Density-matrix bounds for the H₅⁻ ring as it expands, (6e, 5o)

The 5 protons lie in order on a regular polygon with the side r = 0.7, 1, 1.3, 1.6, 2, 2.5 and 3 Å. At each point H is the Coulomb Hamiltonian of 6 electrons in the 5 natural orbitals of a ¹A₁ CASSCF/cc-pVDZ solution. This finite model is defined by its integrals in double precision, and its lower bounds say nothing about the continuum.

Orbitals at 1 Å (C2v labels; main atomic weights):
1 (a₁): σ
2 (a₁): σ; H3/H4 1s 51%, H1 1s 39%
3 (b₂): σ; H2/H5 1s 70%, H3/H4 1s 27%
4 (a₁): σ*; H2/H5 1s 50%, H1 1s 38%
5 (b₂): σ*; H3/H4 1s 69%, H2/H5 1s 26%

E(r) is H's lowest singlet eigenvalue, in millihartree (mEh) from −2.628 hartree. The correlation energy will mean its depth below the restricted Hartree–Fock solution of H that is reached from Φ, the closed-shell determinant of these orbitals with most weight in that state. How do the lower bounds hold up along this path, and do MP2 or coupled cluster fall below them?

Energy bounds are rounded outwards (lower ones down, upper ones up), and MP2, CCSD and CCSD(T) energies towards E. The bounds' gaps, and the percentages that follow, come from the printed numbers.

⟨H⟩ is linear in the one- and two-electron density matrices (the moments), so its minimum under conditions that every state obeys is a lower bound, here certified in interval arithmetic. The minimizing moments are called the optimum. With annihilators a, occupations n = a†a and their total N, ⟨B†B⟩ ≥ 0 for any linear combination B of monomials aa (D), a†a† (Q) or a†a (G). For aaa (T1) or a†aa (T2), the three-electron terms cancel in ⟨B†B + BB†⟩ ≥ 0. The moments are spin-invariant, and obey the sum rules ⟨X(N − 6)⟩ = ⟨XS_z⟩ = 0 for X = 1 or a†a.

Full CI gives the trial state Ψ (¹A₁), which is numerically exact, so the gaps below are the lower bounds' own slack.
r | natural occupations | weight of Φ | correlation energy | E ≤
0.7 Å | 2.00 1.98 1.98 0.02 0.02 | 0.98 | 29.6 | 312.439
1 Å | 1.99 1.97 1.97 0.03 0.03 | 0.97 | 40.0 | −40.093
1.3 Å | 1.98 1.95 1.95 0.06 0.06 | 0.94 | 55.1 | −53.787
1.6 Å | 1.94 1.92 1.92 0.11 0.11 | 0.89 | 77.4 | 6.369
2 Å | 1.85 1.84 1.84 0.24 0.24 | 0.77 | 120 | 88.566
2.5 Å | 1.89 1.60 1.52 0.53 0.46 | 0.55 | 195 | 151.348
3 Å | 1.99 1.20 1.19 0.82 0.80 | 0.31 | 301 | 171.711

Lower bounds, with each gap as a share of the correlation energy:
r | DQ | DQG | DQG+T1 | DQG+T1+T2
0.7 Å | 250.7 (209%) | 311.557 (3.0%) | 312.058 (1.3%) | 312.436 (0.010%)
1 Å | −112.6 (181%) | −41.452 (3.4%) | −40.744 (1.6%) | −40.107 (0.035%)
1.3 Å | −131.9 (142%) | −57.22 (6.2%) | −54.868 (2.0%) | −53.854 (0.12%)
1.6 Å | −78.9 (110%) | −1.96 (11%) | 4.706 (2.1%) | 6.135 (0.30%)
2 Å | −63.9 (127%) | 69.76 (16%) | 85.36 (2.7%) | 87.813 (0.63%)
2.5 Å | −50 (103%) | 127.8 (12%) | 148.51 (1.5%) | 150.447 (0.46%)
3 Å | −24.4 (65%) | 164.93 (2.3%) | 171.202 (0.17%) | 171.632 (0.026%)
mean seconds | 0.01 | 0.03 | 0.04 | 0.1

Next is the DQG optimum, uncertified. An eigenvalue is the least value of a condition's mean square over B with coefficients of norm 1 (– if above −10⁻⁵). At 2.5 Å and 3 Å another singlet is so close that the optimum may resemble a mixture of states.
r | DQG gap | largest difference from Ψ's occupations | T1 eigenvalue | T2 eigenvalue | gap closed by T1
0.7 Å | 0.882 | 0.0007 | −0.00081 | −0.0010 | 57%
1 Å | 1.359 | 0.0019 | −0.0021 | −0.0031 | 52%
1.3 Å | 3.433 | 0.0090 | −0.0055 | −0.0072 | 69%
1.6 Å | 8.329 | 0.028 | −0.017 | −0.020 | 80%
2 Å | 18.806 | 0.074 | −0.039 | −0.050 | 83%
2.5 Å | 23.548 | 0.12 | −0.070 | −0.097 | 88%
3 Å | 6.781 | 0.15 | −0.075 | −0.11 | 92%

At 0.7 Å, Ψ has the leading weights |22200⟩ 0.984, |21111⟩ 0.0064, |20220⟩ 0.0021 (digits are occupations of that point's natural orbitals, in order). The DQG optimum violates T1, for example on orbitals 1, 2, 3 [σ] and 4, 5 [σ*]. Take B₁ = a₄↑a₁↓a₁↑, B₂ = a₄↑a₂↓a₂↑ and B₃ = a₅↓a₃↑a₂↑, with {B₁†, B₃} = 0 (braces are anticommutators).
rounded mean of | Ψ | DQG
{B₁†, B₁} = n₁↑n₁↓n₄↑ + (1−n₁↑)(1−n₁↓)(1−n₄↑) = 1 − n₁↑ − n₁↓ − n₄↑ + n₁↑n₁↓ + n₁↑n₄↑ + n₁↓n₄↑ | 0.00765 | 0.00777
{B₂†, B₂} = n₂↑n₂↓n₄↑ + (1−n₂↑)(1−n₂↓)(1−n₄↑) | 0.00446 | 0.00450
{B₃†, B₃} = n₂↑n₃↑n₅↓ + (1−n₂↑)(1−n₃↑)(1−n₅↓) | 0.00458 | 0.00446
{B₁†, B₂} = [n₄↑ + (1−n₄↑)]a†₁↑a†₁↓a₂↓a₂↑ = a†₁↑a†₁↓a₂↓a₂↑ | 0.00141 | 0.00185
{B₂†, B₃} = [n₂↑ + (1−n₂↑)]a†₂↓a†₄↑a₅↓a₃↑ = a†₂↓a†₄↑a₅↓a₃↑ | −0.00421 | −0.00438
For B = B₁ − 3B₂ − 3B₃, the last column gives ⟨B†B + BB†⟩ = 0.00777 + 9×0.00450 + 9×0.00446 − 6×0.00185 − 18×0.00438 = −0.00153, against 0.00477 in Ψ. Alone, this 3×3 block, the better of two tried, gives E ≥ 311.562, closing 0.6% of the gap.

At 1 Å, Ψ has the leading weights |22200⟩ 0.971, |21111⟩ 0.0088, |22020⟩ 0.0038. The DQG optimum violates T2, for example on orbitals 2, 3 [σ] and 4, 5 [σ*]. Take B₁ = a†₄↓a₅↑a₃↑, B₂ = a†₅↓a₄↑a₃↑, B₃ = a†₂↓a₅↑a₃↑ and B₄ = a†₅↓a₅↑a₄↑.
rounded mean of | Ψ | DQG
{B₁†, B₁} = n₃↑(1−n₄↓)n₅↑ + (1−n₃↑)n₄↓(1−n₅↑) = n₄↓ − n₃↑n₄↓ + n₃↑n₅↑ − n₄↓n₅↑ | 0.0092 | 0.0085
{B₂†, B₂} = n₃↑n₄↑(1−n₅↓) + (1−n₃↑)(1−n₄↑)n₅↓ | 0.0092 | 0.0085
{B₃†, B₃} = (1−n₂↓)n₃↑n₅↑ + n₂↓(1−n₃↑)(1−n₅↑) | 0.0085 | 0.0081
{B₄†, B₄} = n₄↑n₅↑(1−n₅↓) + (1−n₄↑)(1−n₅↑)n₅↓ | 0.0059 | 0.0062
{B₁†, B₂} = −[n₃↑ + (1−n₃↑)]a†₅↑a†₅↓a₄↓a₄↑ = −a†₅↑a†₅↓a₄↓a₄↑ | −0.0075 | −0.0079
{B₁†, B₃} = −[n₃↑n₅↑ − (1−n₃↑)(1−n₅↑)]a†₂↓a₄↓ = (1 − n₃↑ − n₅↑)a†₂↓a₄↓ | −0.0001 | 0.0007
{B₁†, B₄} = −[n₅↑ + (1−n₅↑)]a†₃↑a†₅↓a₄↓a₄↑ = −a†₃↑a†₅↓a₄↓a₄↑ | −0.0001 | 0.0006
{B₂†, B₃} = [n₃↑ + (1−n₃↑)]a†₂↓a†₄↑a₅↓a₅↑ = a†₂↓a†₄↑a₅↓a₅↑ | −0.0001 | 0.0006
{B₂†, B₄} = −[n₄↑(1−n₅↓) − (1−n₄↑)n₅↓]a†₃↑a₅↑ = −(n₄↑ − n₅↓)a†₃↑a₅↑ | −0.0001 | 0.0006
{B₃†, B₄} = [n₅↑ + (1−n₅↑)]a†₃↑a†₅↓a₄↑a₂↓ = a†₃↑a†₅↓a₄↑a₂↓ | −0.0067 | −0.0070
For B = B₁ + B₂ − B₃ − B₄, the last column gives ⟨B†B + BB†⟩ = 0.0085 + 0.0085 + 0.0081 + 0.0062 − 2×0.0079 − 2×0.0007 − 2×0.0006 − 2×0.0006 − 2×0.0006 − 2×0.0070 = −0.0035, against 0.0052 in Ψ. Alone, this 4×4 block gives E ≥ −41.383, closing 5.1% of the gap.

That optimum also violates T1, for example on orbitals 2, 3 [σ] and 4, 5 [σ*]. Take B₁ = a₄↑a₃↓a₃↑, B₂ = a₅↑a₃↑a₂↓, B₃ = a₅↓a₄↑a₃↑ and B₄ = a₅↑a₄↓a₃↑.
rounded mean of | Ψ | DQG
{B₁†, B₁} = n₃↑n₃↓n₄↑ + (1−n₃↑)(1−n₃↓)(1−n₄↑) = 1 − n₃↑ − n₃↓ − n₄↑ + n₃↑n₃↓ + n₃↑n₄↑ + n₃↓n₄↑ | 0.00925 | 0.00901
{B₂†, B₂} = n₂↓n₃↑n₅↑ + (1−n₂↓)(1−n₃↑)(1−n₅↑) | 0.00307 | 0.00276
{B₃†, B₃} = n₃↑n₄↑n₅↓ + (1−n₃↑)(1−n₄↑)(1−n₅↓) | 0.00234 | 0.00243
{B₄†, B₄} = n₃↑n₄↓n₅↑ + (1−n₃↑)(1−n₄↓)(1−n₅↑) | 0.00234 | 0.00243
{B₁†, B₂} = −[n₃↑ + (1−n₃↑)]a†₃↓a†₄↑a₅↑a₂↓ = −a†₃↓a†₄↑a₅↑a₂↓ | 0.00376 | 0.00368
{B₁†, B₃} = −[n₃↑n₄↑ − (1−n₃↑)(1−n₄↑)]a†₃↓a₅↓ = (1 − n₃↑ − n₄↑)a†₃↓a₅↓ | −0.00011 | 0.00073
{B₁†, B₄} = [n₃↑ + (1−n₃↑)]a†₃↓a†₄↑a₅↑a₄↓ = a†₃↓a†₄↑a₅↑a₄↓ | 0.00006 | −0.00059
{B₂†, B₃} = −[n₃↑ + (1−n₃↑)]a†₂↓a†₅↑a₅↓a₄↑ = −a†₂↓a†₅↑a₅↓a₄↑ | 0.00006 | −0.00059
{B₂†, B₄} = −[n₃↑n₅↑ − (1−n₃↑)(1−n₅↑)]a†₂↓a₄↓ = (1 − n₃↑ − n₅↑)a†₂↓a₄↓ | −0.00011 | 0.00073
{B₃†, B₄} = [n₃↑ + (1−n₃↑)]a†₄↑a†₅↓a₅↑a₄↓ = a†₄↑a†₅↓a₅↑a₄↓ | 0.00064 | 0.00127
For B = B₁ − 2B₂ − 2B₃ + 2B₄, the last column gives ⟨B†B + BB†⟩ = 0.00901 + 4×0.00276 + 4×0.00243 + 4×0.00243 − 4×0.00368 − 4×0.00073 − 4×0.00059 − 8×0.00059 − 8×0.00073 − 8×0.00127 = −0.00123, against 0.02213 in Ψ. Alone, this 4×4 block gives E ≥ −41.450, closing 0.1% of the gap.

At 2.5 Å, where the DQG gap is largest in mEh, Ψ has the leading weights |22200⟩ 0.549, |21111⟩ 0.134, |22020⟩ 0.132. The DQG optimum violates T1, for example on orbitals 2, 3 [σ] and 4, 5 [σ*]. Take B₁ = a₅↓a₄↑a₂↑ and B₂ = a₄↑a₃↓a₂↑.
rounded mean of | Ψ | DQG
{B₁†, B₁} = n₂↑n₄↑n₅↓ + (1−n₂↑)(1−n₄↑)(1−n₅↓) = 1 − n₂↑ − n₄↑ − n₅↓ + n₂↑n₄↑ + n₂↑n₅↓ + n₄↑n₅↓ | 0.046 | 0.043
{B₂†, B₂} = n₂↑n₃↓n₄↑ + (1−n₂↑)(1−n₃↓)(1−n₄↑) | 0.039 | 0.037
{B₁†, B₂} = −[n₂↑n₄↑ − (1−n₂↑)(1−n₄↑)]a†₅↓a₃↓ = (1 − n₂↑ − n₄↑)a†₅↓a₃↓ | 0.002 | 0.059
In the last column the cross term's size exceeds the Cauchy–Schwarz limit √(0.043×0.037) = 0.040. For B = B₁ − B₂, ⟨B†B + BB†⟩ = 0.043 + 0.037 − 2×0.059 = −0.038, against 0.081 in Ψ. Alone, this 2×2 block gives E ≥ 128.1, closing 1.3% of the gap.

That optimum also violates T2, for example on orbitals 3 [σ] and 5 [σ*]. Take B₁ = a†₅↓a₅↑a₃↑ and B₂ = a†₃↓a₅↑a₃↑.
rounded mean of | Ψ | DQG
{B₁†, B₁} = n₃↑n₅↑(1−n₅↓) + (1−n₃↑)(1−n₅↑)n₅↓ = n₅↓ + n₃↑n₅↑ − n₃↑n₅↓ − n₅↑n₅↓ | 0.040 | 0.031
{B₂†, B₂} = n₃↑(1−n₃↓)n₅↑ + (1−n₃↑)n₃↓(1−n₅↑) | 0.034 | 0.029
{B₁†, B₂} = −[n₃↑n₅↑ − (1−n₃↑)(1−n₅↑)]a†₃↓a₅↓ = (1 − n₃↑ − n₅↑)a†₃↓a₅↓ | −0.001 | −0.043
In the last column the cross term's size exceeds the Cauchy–Schwarz limit √(0.031×0.029) = 0.030. For B = B₁ + B₂, ⟨B†B + BB†⟩ = 0.031 + 0.029 − 2×0.043 = −0.026, against 0.072 in Ψ. Alone, this 2×2 block gives E ≥ 128.0, closing 0.8% of the gap.

MP2, CCSD (iterated from the CISD amplitudes) and CCSD(T) are floating-point values for the same H, on the restricted Hartree–Fock solution that Φ relaxes to. A value below a lower bound is marked with the first rung that shows it. A ? means that the printed bounds do not decide. Unmarked values lie above E.
r | HOMO–LUMO gap (hartree) | MP2 | CCSD | CCSD(T)
0.7 Å | 1.12 | 317.6 | 312.563 | 312.474
1 Å | 0.84 | −30.9 | −39.918 | −40.034
1.3 Å | 0.64 | −36.7 | −53.680 | −53.739
1.6 Å | 0.49 | 35.8 | 6.367 ? | 6.366 ?
2 Å | 0.37 | 141.4 | 88.426 ? | 88.27 ?
2.5 Å | 0.27 | 241.3 | 144.2 < DQG+T1 | 142.7 < DQG+T1
3 Å | 0.20 | 305.1 | 114.2 < DQG | 99.8 < DQG
CCSD is below this H's exact energy at 2.5 Å and 3 Å, at 3 Å by at least 171.632 − 114.2 = 57.432 mEh (19% of the correlation energy). CCSD(T) is below this H's exact energy at 2.5 Å and 3 Å, at 3 Å by at least 171.632 − 99.8 = 71.832 mEh (24% of the correlation energy).

One point's lower bound and another's upper bound enclose E(3 Å) − E(1.3 Å), which the trial energies put at 225.498.
conditions | at least | at most | width over that
DQG | 164.93 − (−53.787) = 218.717 | 171.711 − (−57.22) = 228.931 | 4.5%
DQG+T1 | 171.202 − (−53.787) = 224.989 | 171.711 − (−54.868) = 226.579 | 0.71%
DQG+T1+T2 | 171.632 − (−53.787) = 225.419 | 171.711 − (−53.854) = 225.565 | 0.065%
DQG proves that 1.3 Å is the lowest of these points in this orbital space, whereas DQ cannot rule out 1 Å, 1.6 Å or 2 Å.